Contact wells on a network of wires

(a) A network has the vertices A, B, C, D, wires of lengths AB = 1, AC = 1 and BD = 1, and one infinite lead at A, one infinite lead at B, one infinite lead at C and two infinite leads at D. A continuous ψ on it has the energy ∫ψ′² − Σgᵢψ(i)², with g = (1, 2, 3, 1/2) at the vertices. Enclose the lowest energy E₀.
(b) As in (a), with g = (3, 2, 3, 1/2).

Bounds are rounded outwards (lower ones down, upper ones up). Gaps and percentages come from the rounded numbers as printed.

(a) At fixed values v on the wells, the least ∫(ψ′² + κ²ψ²) is κv·Mv. A stretch of length L adds coth κL to M's diagonal at both ends and −1/sinh κL between them, and a half-line adds 1. So E₀ ≥ −κ² exactly when κM − diag g ≥ 0, and as no off-diagonal entry is positive it is enough that κ(Mv)ᵢ ≥ gᵢvᵢ for one positive v. Rational e^κ makes M rational.

κ = ln 6 gives (coth, 1/sinh) = (37/35, 12/35) for L = 1. With v = (1, 1, 1, 1),
  (17/7) ln 6 ≥ 1, as (Mv)₁ = 109/35 − 12/35 − 12/35 = 17/7
  (17/7) ln 6 ≥ 2, as (Mv)₂ = −12/35 + 109/35 − 12/35 = 17/7
  (12/7) ln 6 ≥ 3, as (Mv)₃ = −12/35 + 72/35 = 12/7
  (19/7) ln 6 ≥ 1/2, as (Mv)₄ = −12/35 + 107/35 = 19/7
so E₀ ≥ −ln²6 > −3.211.

κ = ln(9/2) gives (coth, 1/sinh) = (85/77, 36/77) for L = 1. With v = (2, 1, 9, 1),
  (134/77) ln(9/2) ≥ 2, as (Mv)₁ = 494/77 − 36/77 − 324/77 = 134/77
  (139/77) ln(9/2) ≥ 2, as (Mv)₂ = −72/77 + 247/77 − 36/77 = 139/77
  18 ln(9/2) ≥ 27, as (Mv)₃ = −72/77 + 1458/77 = 18
  (29/11) ln(9/2) ≥ 1/2, as (Mv)₄ = −36/77 + 239/77 = 29/11
so E₀ ≥ −ln²(9/2) > −2.263.

κ = ln 4 gives (coth, 1/sinh) = (17/15, 8/15) for L = 1. Then v = (0, 0, 1, 0) has Mv = (−8/15, 0, 32/15, 0), and κv·Mv = (32/15) ln 4 < 3 = Σgv². So E₀ ≤ −ln²4 < −1.921.

So −2.263 ≤ E₀ ≤ −1.921, a gap of 15% of |E₀|. Numerically (uncertified) E₀ ≈ −2.2194. On the same scale the lower bounds −3.211 and −2.263 miss it by 45% and 2.0%, and the upper by 13%.

(b) κ = ln 6 gives (coth, 1/sinh) = (37/35, 12/35) for L = 1. With v = (1, 1, 1, 1),
  (17/7) ln 6 ≥ 3, as (Mv)₁ = 109/35 − 12/35 − 12/35 = 17/7
  (17/7) ln 6 ≥ 2, as (Mv)₂ = −12/35 + 109/35 − 12/35 = 17/7
  (12/7) ln 6 ≥ 3, as (Mv)₃ = −12/35 + 72/35 = 12/7
  (19/7) ln 6 ≥ 1/2, as (Mv)₄ = −12/35 + 107/35 = 19/7
so E₀ ≥ −ln²6 > −3.22.

κ = ln 5 gives (coth, 1/sinh) = (13/12, 5/12) for L = 1. With v = (1, 1, 2, 1),
  (23/12) ln 5 ≥ 3, as (Mv)₁ = 19/6 − 5/12 − 5/6 = 23/12
  (7/3) ln 5 ≥ 2, as (Mv)₂ = −5/12 + 19/6 − 5/12 = 7/3
  (15/4) ln 5 ≥ 6, as (Mv)₃ = −5/12 + 25/6 = 15/4
  (8/3) ln 5 ≥ 1/2, as (Mv)₄ = −5/12 + 37/12 = 8/3
so E₀ ≥ −ln²5 > −2.60.

κ = ln(9/2) gives (coth, 1/sinh) = (85/77, 36/77) for L = 1. Then v = (1, 0, 2, 0) has Mv = (25/11, −36/77, 288/77, 0), and κv·Mv = (25/11 + 576/77) ln(9/2) < 3 + 12 = Σgv². So E₀ ≤ −ln²(9/2) < −2.26.

So −2.60 ≤ E₀ ≤ −2.26, a gap of 14% of |E₀|. Numerically (uncertified) E₀ ≈ −2.429. On the same scale the lower bounds −3.22 and −2.60 miss it by 33% and 7.0%, and the upper by 7.0%.